Bounds from closed walks for the mass-imbalanced Hubbard model on a chain with four-rings, hexagons and four sites per cell at n = 1

Spin-½ electrons move on an infinite one-dimensional lattice with sites A, B, C and D in each cell. Each cell's bonds, with the far end's cell offset in brackets, are of three types:
  α: A–B, C–D, with t↑ = 1, t↓ = 0.4
  β: B–D(1), C–A(1), with t↑ = 1, t↓ = 0.4
  γ: A–C, B–D, with t↑ = 0.5, t↓ = 0.2
Each site has three bonds.

  H = Σ_bonds [−t↑ T↑_ij − t↓ T↓_ij] + Σ_sites U d_i,

with T↑_ij = c†_i↑ c_j↑ + h.c., T↓_ij = c†_i↓ c_j↓ + h.c., n_i = n_i↑ + n_i↓ and d_i = n_i↑ n_i↓. Here U = 5. There is n = 1 electron per site, with any magnetization, and e is the ground-state energy per site. What do closed walks prove about e and ⟨d⟩?

Bounds are rounded outwards (lower ones down, upper ones up). Gaps come from the printed bounds, as does the percentage after “at least”, which is rounded down.

The Langer–Mattis bound. The lattice is bipartite, with A and D on one side and B and C on the other, so averaging over particle–hole conjugation makes every ⟨n_iσ⟩ = ½. Then b_iσ = (2n_i,−σ − 1)c_iσ has {b, b†} = 1 and ⟨{c, b†}⟩ = 0, so c and b obey Pauli's principle as two orbitals would. Since d = (c†b + b†c)/4 + n_σ/2, H is quadratic in them apart from U/4 per site, and a level ε of the spin-up hopping matrix gives the block [[ε, 25/28], [25/28, 0]] for spin up and 0.4 times that for spin down, with U shared in the ratio of the hoppings. Filling the negative levels gives
  e ≥ 1.25 − avg √(0.49ε² + 1.5625),
where avg is the mean over that matrix's spectrum. The Fermi sea of the mean hopping in a staggered magnetic field ±Δ has ⟨d_i⟩ = ¼ − m_i², m_i being its staggered shift of ⟨n_i↑⟩. With |U|m² ≥ 2Δm − Δ²/|U|,
  e ≤ 1.25 + Δ²/5 − avg √(0.49ε² + Δ²).

At wave number k the levels solve ε⁴ − (4.5 + 2 cos k)ε² + 2.5625 + 0.5 cos k − 1.5 cos 2k = 0. Let w count the walks of j steps to each site, weighted by the product of their t. Then Σw², averaged over the start, is M_2j = avg ε^2j.
  From A (and likewise B, C and D), by j:
    1: 1 on C(−1), B; 0.5 on C. Σw² = 2.25.
    2: 2.25 on A; 1 on D(−1), D, D(1); 0.5 on A(−1), A(1). Σw² = 8.5625.
    3: 3.75 on B; 3.5 on C(−1); 2.625 on C; 2 on B(−1); 1.25 on C(1); 1 on B(−2), B(1); 0.5 on C(−2). Σw² = 41.015625.
    4: 8.5625 on A; 6.5 on D; 5.5 on D(−1), D(1); 4.25 on A(−1), A(1); 1.25 on A(−2), A(2); 1 on D(−2), D(2). Σw² = 55633/256.
Carried on to j = 6, this gives M_2 = 2.25, M_4 = 8.5625, M_6 = 41.015625, M_8 = 55633/256, M_10 ≈ 1208.1 and M_12 ≈ 6890.4. Numbers marked ≈ are rounded from exact fractions, which the later steps use.

In x = ε², the square root has negative even derivatives and positive odd ones. So Gauss's quadrature overestimates its mean, and Radau's, with an extra node at x = 0, underestimates it.
  One Gauss node, at M_2: e ≥ 1.25 − √(0.49 × 2.25 + 1.5625) ≥ −0.3825.
  One Radau node, at M_4/M_2 = 137/36 with weight M_2²/M_4 = 81/137, and Δ = 2.3: 1.25 + 1.058 − (56/137) × 2.3 − (81/137)√(0.49 × 137/36 + 5.29) gives e ≤ −0.2136.
More nodes are zeros of the orthogonal polynomials P_(j+1) = εP_j − a_j P_(j−1), with a_j = 2.25, 14/9, 607/252, 4455/4249, ≈1.7741, ≈1.2566. An equation with ≈ has rounded coefficients, and the nodes solve the exact one. Each sum is of weight × square root, and its bound is certified from unrounded values.
  Gauss, to M_6: 112x² − 696x + 607 = 0 at 1.04931 and 5.16498; 0.70826 × 1.44106 + 0.29174 × 2.02320 ≈ 1.61089, so e ≥ −0.3609.
  Radau, to M_8, Δ = 2.3: 9712x² − 70536x + 91387 = 0 at 1.68787 and 5.57490; 0.17333 × 2.30000 + 0.60679 × 2.47327 + 0.21988 × 2.83226 ≈ 2.52217, so e ≤ −0.2141.
  Gauss, to M_10: 31680x³ − 286288x² + 647364x − 304603 = 0 at 0.63766, 2.60022 and 5.79899; 0.46823 × 1.36929 + 0.35398 × 1.68422 + 0.17779 × 2.09857 ≈ 1.61043, so e ≥ −0.3605.
  Radau, to M_12, Δ = 2.3: x³ − 10.293x² + 29.561x − 21.439 ≈ 0 at 1.10441, 3.29171 and 5.89734; 0.09560 × 2.30000 + 0.51926 × 2.41478 + 0.22827 × 2.62734 + 0.15687 × 2.86002 ≈ 2.52217, so e ≤ −0.2141.
Walks of 16, 24 or 32 steps give −0.3605 ≤ e ≤ −0.2141, in <0.1 s. By Radau's rule the lower formula is at most −0.3604.

Anderson's bound instead spreads one cell of H − μN over equivalent terms of an operator h on the sites A0 B0 C0 D0 A1 D1, numbered from 1, and takes its lowest level over all particle numbers. Sites are named by position, so B1 is site B of cell 1. The best weights, at μ = 2.73, round to
  h = −0.8(T↓_12 + T↓_34)/2 − 0.8(T↓_26 + T↓_35)/2 − 0.4(T↓_13 + T↓_24)/2 − 2(T↑_12 + T↑_34)/2 − 2(T↑_26 + T↑_35)/2 − (T↑_13 + T↑_24)/2 + 1.63(d_1 + d_4)/2 + 17.02(d_2 + d_3)/2 + 1.35(d_5 + d_6)/2 − 1.12(n_1 + n_4)/2 − 8.82(n_2 + n_3)/2 − 0.98(n_5 + n_6)/2.
With 0, 1, 2, … electrons the lowest levels are about 0.00, −5.12, −9.83, −10.74, −11.47, −11.91, −12.300, −12.21, −12.08, −11.66, −11.05, −6.65, −1.84. The proved minimum gives e ≥ [−12.2998 + 2.73 × 4]/4 ≥ −0.3450.
Below, U varies, and the best bounds' gap is relative to |upper bound|. Where it is lower, the upper bound is from a state with the down spins frozen on one sublattice.
U | Langer–Mattis | cluster | upper bound | gap
1.25 | −0.7050 | −0.7572 | −0.6446 | 9.4%
2.5 | −0.5436 | −0.5694 | −0.3980 | 37%
5 | −0.3605 | −0.3450 | −0.2141 | 61%
10 | −0.2066 | −0.1757 | −0.1094 | 61%
20 | −0.1083 | −0.0853 | −0.0557 | 53%
The cluster is better at U = 5, 10 and 20. At large U the two formulas tend to −2.205/|U| and −1.1025/|U|.

At U = 5, a matrix-product state of bond dimension 100 improves the upper bound to −0.2765, so at least 42% of the gap between the two 32-step bounds lies on the upper side. Thus −0.3450 ≤ e ≤ −0.2765. The lower bound comes from the cluster, as worked above. Since e is concave in U with slope ⟨d⟩, the chord to U = 10 gives ⟨d⟩ ≥ (−0.1757 + 0.2765)/5 ≥ 0.020, and that to U = 2.5 gives ⟨d⟩ ≤ (−0.2765 + 0.5436)/2.5 ≤ 0.107. Uncertified, the lower formula's slope is 0.051, and the best trial state has 0.047.